Ground state of a quantum graph with one independent loop and six Dirichlet ends

The wires are AB, AC, AD, CE, DF, DG, EI, FH, HI, HJ, HK, JM, KL, CO, EO, FO, IO, JO, KO of length 1. On each, the Hamiltonian is −d²/dx². At an end marked O, ψ = 0. At the vertices A to M, ψ is continuous and its outgoing slopes add up to zero. Bound the lowest level λ₁.

Bounds are rounded outwards (lower ones down, upper ones up), and the tabulated energies are rounded up. Gaps come from the printed bounds.

The total length is 19, and cutting AB, DG, JM or KL would isolate a part from O, so rearrangement onto an interval with one free end gives λ₁ ≥ π²/1444 ≥ 0.00683.

The torsion function w solves −w″ = 1. Its vertex values, named after the vertices, obey Σ(own − neighbour's)/ℓ = Σℓ/2, summed over a vertex's wires, of lengths ℓ:

6A − 2B − 2C − 2D = 3
−2A + 2B = 1
−2A + 6C − 2E = 3
−2A + 6D − 2F − 2G = 3
−2C + 6E − 2I = 3
−2D + 6F − 2H = 3
−2D + 2G = 1
−F + 4H − I − J − K = 2
−2E − 2H + 6I = 3
−2H + 6J − 2M = 3
−2H + 6K − 2L = 3
−2K + 2L = 1
−2J + 2M = 1

So (A, B, C, D, E, F, G, H, I, J, K, L, M) = (2335, 2566, 1356, 2390, 1040, 1521, 2621, 1480, 1071, 1202, 1202, 1433, 1433)/462.

wire | ℓ | w, with x from the first end | maximum | ∫w | ∫w²
AB | 1 | 2335/462 + x − x²/2 | 5.554 at B | 5.3874 | 29.05
AC | 1 | 2335/462 − 34x/21 − x²/2 | 5.054 at A | 4.0779 | 17.01
AD | 1 | 2335/462 + 13x/21 − x²/2 | 5.246 at x = 13/21 | 5.1970 | 27.01
CE | 1 | 226/77 − 85x/462 − x²/2 | 2.935 at C | 2.6764 | 7.20
DF | 1 | 1195/231 − 29x/21 − x²/2 | 5.173 at D | 4.3160 | 18.92
DG | 1 | 1195/231 + x − x²/2 | 5.673 at G | 5.5065 | 30.34
EI | 1 | 520/231 + 131x/231 − x²/2 | 2.412 at x = 131/231 | 2.3680 | 5.61
FH | 1 | 507/154 + 95x/231 − x²/2 | 3.377 at x = 95/231 | 3.3312 | 11.10
HI | 1 | 740/231 − 89x/231 − x²/2 | 3.203 at H | 2.8442 | 8.16
HJ | 1 | 740/231 − 47x/462 − x²/2 | 3.203 at H | 2.9859 | 8.95
HK | 1 | 740/231 − 47x/462 − x²/2 | 3.203 at H | 2.9859 | 8.95
JM | 1 | 601/231 + x − x²/2 | 3.102 at M | 2.9351 | 8.64
KL | 1 | 601/231 + x − x²/2 | 3.102 at L | 2.9351 | 8.64
CO | 1 | 226/77 − 375x/154 − x²/2 | 2.935 at C | 1.5509 | 3.12
EO | 1 | 520/231 − 809x/462 − x²/2 | 2.251 at E | 1.2089 | 1.89
FO | 1 | 507/154 − 215x/77 − x²/2 | 3.292 at F | 1.7294 | 3.90
IO | 1 | 51/22 − 20x/11 − x²/2 | 51/22 at I | 41/33 | 1.99
JO | 1 | 601/231 − 971x/462 − x²/2 | 2.602 at J | 1.3842 | 2.48
KO | 1 | 601/231 − 971x/462 − x²/2 | 2.602 at K | 1.3842 | 2.48

For a positive function, the least value of −w″/w is a lower bound (Barta), so λ₁ ≥ 1/max w ≥ 0.1762. As a trial state, w gives λ₁ ≤ ∫w/∫w² ≈ 56.05/205.4, at most 0.2729.

Grounding one more vertex (ψ = 0 there) gives a lowest level of at most λ₂. The new torsion function peaks at 2.820 for A, 63/16 for B, 4.313 for C, 2.691 for D, 5.126 for E, 4.028 for F, 121/32 for G, 4.776 for H, 5.210 for I, 5.335 for J, 5.335 for K, 5.519 for L and 5.519 for M. With D grounded it has A = 855/466, B = 544/233, C = 389/233, E = 390/233, F = 603/466, G = 1/2, H = 555/233, I = 863/466, J = 1021/466, K = 1021/466, L = 627/233, M = 627/233 and peaks at L and at M, so Barta gives λ₂ ≥ 0.371.

With more digits, the energy of w is 56.047/205.43 ≈ 0.27283, and its variance is 19/205.43 − 0.27283² ≈ 0.01805. Temple's bound is 0.27283 − 0.01805/(0.371 − 0.27283), so λ₁ ≥ 0.0889, no better than Barta's 0.1762. Each further step solves −v″ = w and replaces w by v. The table gives its energy and variance, and Temple's bound both with λ₂ ≥ 0.371 and with λ₂ ≥ 0.525, which an exact count of levels proves.

step | upper | variance | lower, with 0.371 | with 0.525 | smaller gap/upper | time so far
1 | 0.27283 | 0.01805 | 0.0889 | 0.2012 | 26% | <1 ms
2 | 0.25351 | 0.00143 | 0.2413 | 0.2482 | 2.1% | 4 ms
3 | 0.2498 | 0.000293 | 0.2473 | 0.2487 | 0.44% | 7 ms
4 | 0.24899 | 6.4×10⁻⁵ | 0.24846 | 0.24875 | 0.096% | 9 ms